Bounds on the spin states of a dimer of corner-sharing t₂g ions with nine electrons

The cluster has six orbitals and nine electrons, with model parameters in eV:
- ion A: orbitals xz, yz and xy at ε = 0, with xz raised by 0.3; U = 1.5, J = 0.3
- ion B: orbitals xz, yz and xy at ε = −0.5, with xz raised by 0.3; U = 1.5, J = 0.3
Each atom has Σ εᵢnᵢ + U Σ nᵢ↑nᵢ↓, plus Kanamori's (U − 5J/2)nᵢnⱼ − 2J Sᵢ·Sⱼ + J(c†ᵢ↑c†ᵢ↓cⱼ↓cⱼ↑ + h.c.) for each pair of its orbitals. The hopping −t Σσ (c†ᵢσ cⱼσ + h.c.) has t = 0.5 for A(xz)–B(xz) and A(yz)–B(yz).

E(S) is this finite model's lowest energy with total spin S, measured from 12.2 eV, the rounded minimum without hopping. Which spin is lowest, and how much of the Hilbert space does a proof need?

Bounds are rounded outwards (lower ones down, upper ones up). Unless stated otherwise, differences and percentages come from the printed numbers.

Write n(s) for an atom with n electrons and spin s. The atomic multiplets used below are
- A: 3(3/2) at 2.1; 3(1/2) at 2.876 and 3.724; 4(1) at 5.4 and 5.7; 4(0) at 5.832, 6, 6.3 and 7.068; 5(1/2) at 9.3 and 9.6; 6(0) at 14.1
- B: 3(1/2) at 1.376 and 2.224; 4(1) at 3.4; 4(0) at 3.832, 4, 4.3 and 5.068; 5(1/2) at 6.8 and 7.1; 6(0) at 11.1

Sort the states of spin S into classes by the multiplet on each atom. If a state's parts have lengths xₖ, then ⟨H⟩ ≥ Σ fₖxₖ² − 2Σ τₖₗxₖxₗ, where fₖ is class k's atomic energy and τₖₗ, for l < k, is the norm of the hopping between two classes. So this comparison matrix's lowest eigenvalue bounds E(S) from below. H also conserves the parity of the electron count in each of {A(xz), B(xz)}, {A(yz), B(yz)}, A(xy) and B(xy), so each parity sector can have its own matrix, and E(S) is at least the least of their bounds. Numerically a lowest state lies in (even, odd, even, even) for S = 1/2 and (odd, odd, odd, even) for S = 3/2. There the matrix has 14 classes for S = 1/2 and four classes for S = 3/2.

class | A B | f | τ to earlier rows, S = 1/2 | τ to earlier rows, S = 3/2 | x² at the bound, S = 1/2 | true weight
1 | 4(1) 5(1/2) | 0 | – | no such state | 0.422 | 0.484
2 | 4(1) 5(1/2) | 5.4 + 7.1 − 12.2 = 0.3 | no such state | – | – | –
3 | 4(1) 5(1/2) | 5.7 + 6.8 − 12.2 = 0.3 | no such state | – | – | –
4 | 5(1/2) 4(1) | 0.5 | 0.250 to 1 | no such state | 0.171 | 0.178
5 | 4(0) 5(1/2) | 0.6 | 0.433 to 4 | no such state | 0.091 | 0.055
6 | 4(0) 5(1/2) | 0.732 | 0.569 to 4 | no such state | 0.087 | 0.084
7 | 5(1/2) 4(1) | 0.8 | no such state | 0.500 to 2, 0.500 to 3 | – | –
8 | 3(3/2) 6(0) | 1 | no such state | 0.500 to 2, 0.500 to 3 | – | –
9 | 5(1/2) 4(0) | 1.1 | 0.433 to 1, 0.250 to 5, 0.329 to 6 | no such state | 0.069 | 0.044
10 | 4(0) 5(1/2) | 1.2 | – | no such state | 0.003 | 0.00009
11 | 5(1/2) 4(0) | 1.232 | 0.569 to 1, 0.329 to 5, 0.0340 to 6, 0.0923 to 10 | no such state | 0.070 | 0.070
12 | 5(1/2) 4(0) | 1.7 | 0.0923 to 6, 0.250 to 10 | no such state | 0.001 | 0.00003
13 | 3(1/2) 6(0) | 1.776 | 0.566 to 1, 0.327 to 5, 0.479 to 6, 0.135 to 10 | no such state | 0.056 | 0.059
14 | 4(0) 5(1/2) | 1.968 | 0.226 to 4, 0.130 to 9, 0.0857 to 11, 0.232 to 12, 0.0447 to 13 | no such state | 0.006 | 0.004
15 | 5(1/2) 4(0) | 2.468 | 0.226 to 1, 0.130 to 5, 0.0857 to 6, 0.232 to 10, 0.216 to 14 | no such state | 0.006 | 0.004
16 | 3(1/2) 6(0) | 2.624 | 0.234 to 1, 0.135 to 5, 0.0573 to 6, 0.327 to 10, 0.374 to 14 | no such state | 0.005 | 0.005
17 | 6(0) 3(1/2) | 3.276 | 0.566 to 4, 0.327 to 9, 0.479 to 11, 0.135 to 12, 0.0447 to 15 | no such state | 0.012 | 0.012
18 | 6(0) 3(1/2) | 4.124 | 0.234 to 4, 0.135 to 9, 0.0573 to 11, 0.327 to 12, 0.374 to 15 | no such state | 0.001 | 0.001

With their entries unrounded, the matrices' lowest eigenvalues are at least −0.827 and −0.447. Next, keep all states below a cut in f. Alone they give an upper bound. Keeping their coupling to the rest, whose own block is replaced by floors from its comparison matrix, gives a lower bound. For S = 1/2 the cuts keep 28 and 62 of 70 states. The last row is a verified diagonalization, and the others took 0.2 s in all.

method | E(1/2) | E(3/2)
classes by charge alone | ≥ −1.015 | ≥ −0.745
classes by multiplet | ≥ −0.878 | ≥ −0.556
classes by multiplet and parity | ≥ −0.827 | ≥ −0.447
cut at 1 eV | [−0.827, −0.270] | [−0.447, −0.309]
cut at 3 eV | [−0.742, −0.691] | [−0.447, −0.446]
all states | [−0.7420, −0.7419] | [−0.4467, −0.4466]

For S = 1/2 the multiplet bound in the sector shown misses the last row's upper end by 0.0851 eV, or 11% of |E(1/2)|, which measures the gain from hopping. Making the true state's couplings between classes all negative accounts for 100% of the unrounded slack; that part is interference around loops of classes. The ground state is a doublet, and the quartet is 295.2 to 295.4 meV higher. Given its upper bound, the rows down to classes by multiplet already exclude the other spin shown.

With every hopping scaled, the bound by multiplet and parity and a numerical eigenvector give these brackets.

factor | E(1/2) | E(3/2) | width/|E(1/2)|
0.25 | [−0.0513, −0.0497] | [−0.02951, −0.02950] | 3.2%
0.5 | [−0.222, −0.204] | [−0.10356, −0.10355] | 8.8%
1.5 | [−1.555, −1.397] | [−0.93191, −0.93190] | 11%
2 | [−2.321, −2.091] | [−1.42421, −1.42420] | 11%